Bounds on the pair-binding energy of a nine-site piece of the triangular lattice in the attractive Hubbard model

The sites, with one orbital each, lie on a triangular grid:

 1   2
   3   4   5
 6   7   8
   9

The 15 nearest-neighbour bonds are 1–2–3–4–5, 6–7–8, 1–3, 2–4, 3–6, 3–7, 4–7, 4–8, 5–8, 6–9 and 7–9. The Hamiltonian is H = −t Σ hᵢⱼ + U Σ nᵢ↑nᵢ↓, where hᵢⱼ = Σσ (c†ᵢσ cⱼσ + h.c.) hops along a bond. Here t = 1 and U = −3, so energies are in units of t.

E(N) is the lowest energy of this finite lattice model with N electrons and any spin. We bound Δ = E(6) + E(4) − 2E(5).

Bounds are rounded outwards (lower ones down, upper ones up). Differences and percentages come from the printed numbers.

The one-electron levels are −3.745, −1.618 (twice), 0.396, 0.618 (twice), 1.349 and 2 (twice), so five free electrons leave an open shell, with three in the two orbitals at −1.618.

energy | N = 4 | N = 5 | N = 6 | second difference
free electrons | −10.726 | −12.344 | −13.962 | 0.000
least interaction energy | −6 | −6 | −9 | −3
best determinant found (upper bounds) | −12.383 | −14.410 | −16.997 | −0.560
Lanczos vector (upper bounds) | −13.071 | −15.003 | −17.876 | −0.941

The Lanczos vectors have spins 0, 1/2 and 0. To prove Δ < 0, a lower bound on E(5) must exceed the mean of its neighbours' upper bounds, −15.4735. For each N we minimize ⟨H⟩ over moments for which ⟨A†B⟩ is a positive semidefinite matrix and ⟨A†(Σnᵢ − N)⟩ = 0, averaging over the three permutations of the sites that preserve H, and verify the dual solution in interval arithmetic. For N = 5 every multiplet has a member with total Sᶻ = ½, so that is fixed too. Rung 0 draws A and B from 1, cᵢσ, nᵢ, nᵢ↑nᵢ↓, cᵢ↑cᵢ↓ and the spins Sᵢ, and each later rung adds a family, all together with adjoints, spin-rotated images and i ↔ j.

rung | added | most moments | seconds | E(4) ≥ | E(5) ≥ | E(6) ≥ | Δ ≥ | Δ ≤
0 | – | 165 | 0.08 | −16.726 | −18.344 | −22.962 | −9.682 | 5.741
1 | nᵢ↓cᵢ↑ on the 9 sites | 237 | 0.1 | −13.695 | −15.764 | −18.219 | −1.908 | 0.581
2 | c†ⱼ↓cᵢ↑cᵢ↓ on the 15 bonds | 741 | 0.6 | −13.616 | −15.535 | −18.142 | −1.752 | 0.123
3 | nᵢcⱼ↑ on the 15 bonds | 1539 | 3.2 | −13.221 | −15.231 | −17.993 | −1.208 | −0.485
4 | c†c and cc on all 36 pairs (the D, Q and G conditions) | 2883 | 22 | −13.108 | −15.095 | −17.940 | −1.042 | −0.757
5 | c†ₖ↓cᵢ↑cᵢ↓ on the 15 pairs i, k two bonds apart | 3884 | 37 | −13.102 | −15.078 | −17.915 | −1.011 | −0.791

Rung 3 is the first to prove Δ < 0, so no chemical potential makes N = 5 the ground state. Moving one electron between two separate copies that hold 5 each lowers their total energy by 0.791 to 1.011. Rung 4 shows that the determinants' −0.560 is too high. The last brackets on the three energies are 0.031, 0.075 and 0.039 wide, which makes that on Δ 0.220 wide, or 23% of the trial states' |Δ|.

Rung 4 gives these bounds when it is told less about the sector. With only the mean number fixed, it admits an equal mixture of 4 and 6 electrons, so no list of operators could prove Δ < 0.

rung 4 with | E(4) ≥ | E(5) ≥ | E(6) ≥ | Δ ≥ | Δ ≤
no condition on Sᶻ | −13.108 | −15.523 | −17.940 | −1.042 | 0.099
only ⟨Σnᵢ⟩ = N | −13.117 | −15.547 | −17.941 | −1.052 | 0.147

These are some of the last rung's uncertified moments, with the symmetry-averaged trial states' in brackets.

moment | N = 4 | N = 5 | N = 6
⟨n₁⟩ | 0.319 (0.317) | 0.448 (0.448) | 0.594 (0.591)
⟨n₂⟩ | 0.451 (0.452) | 0.586 (0.590) | 0.742 (0.747)
⟨n₃⟩ | 0.563 (0.564) | 0.632 (0.628) | 0.664 (0.662)
Σ⟨nᵢ↑nᵢ↓⟩ | 1.019 (0.997) | 1.165 (1.112) | 1.658 (1.627)

Around other electron numbers, rung 3 gives:

N | E(N) ≥ | E(N) ≤ | Δ ≥ | trial Δ | Δ ≤
2 | −8.152 | −8.150 | – | – | –
3 | −10.202 | −10.126 | −1.121 | −0.969 | −0.817
4 | −13.221 | −13.071 | 0.709 | 1.013 | 1.313
5 | −15.231 | −15.003 | −1.208 | −0.941 | −0.485
6 | −17.993 | −17.876 | 1.721 | 2.211 | 2.445
7 | −18.800 | −18.538 | −1.445 | −1.055 | −0.531
8 | −20.528 | −20.255 | 0.500 | 1.234 | 1.780
9 | −21.210 | −20.738 | – | – | –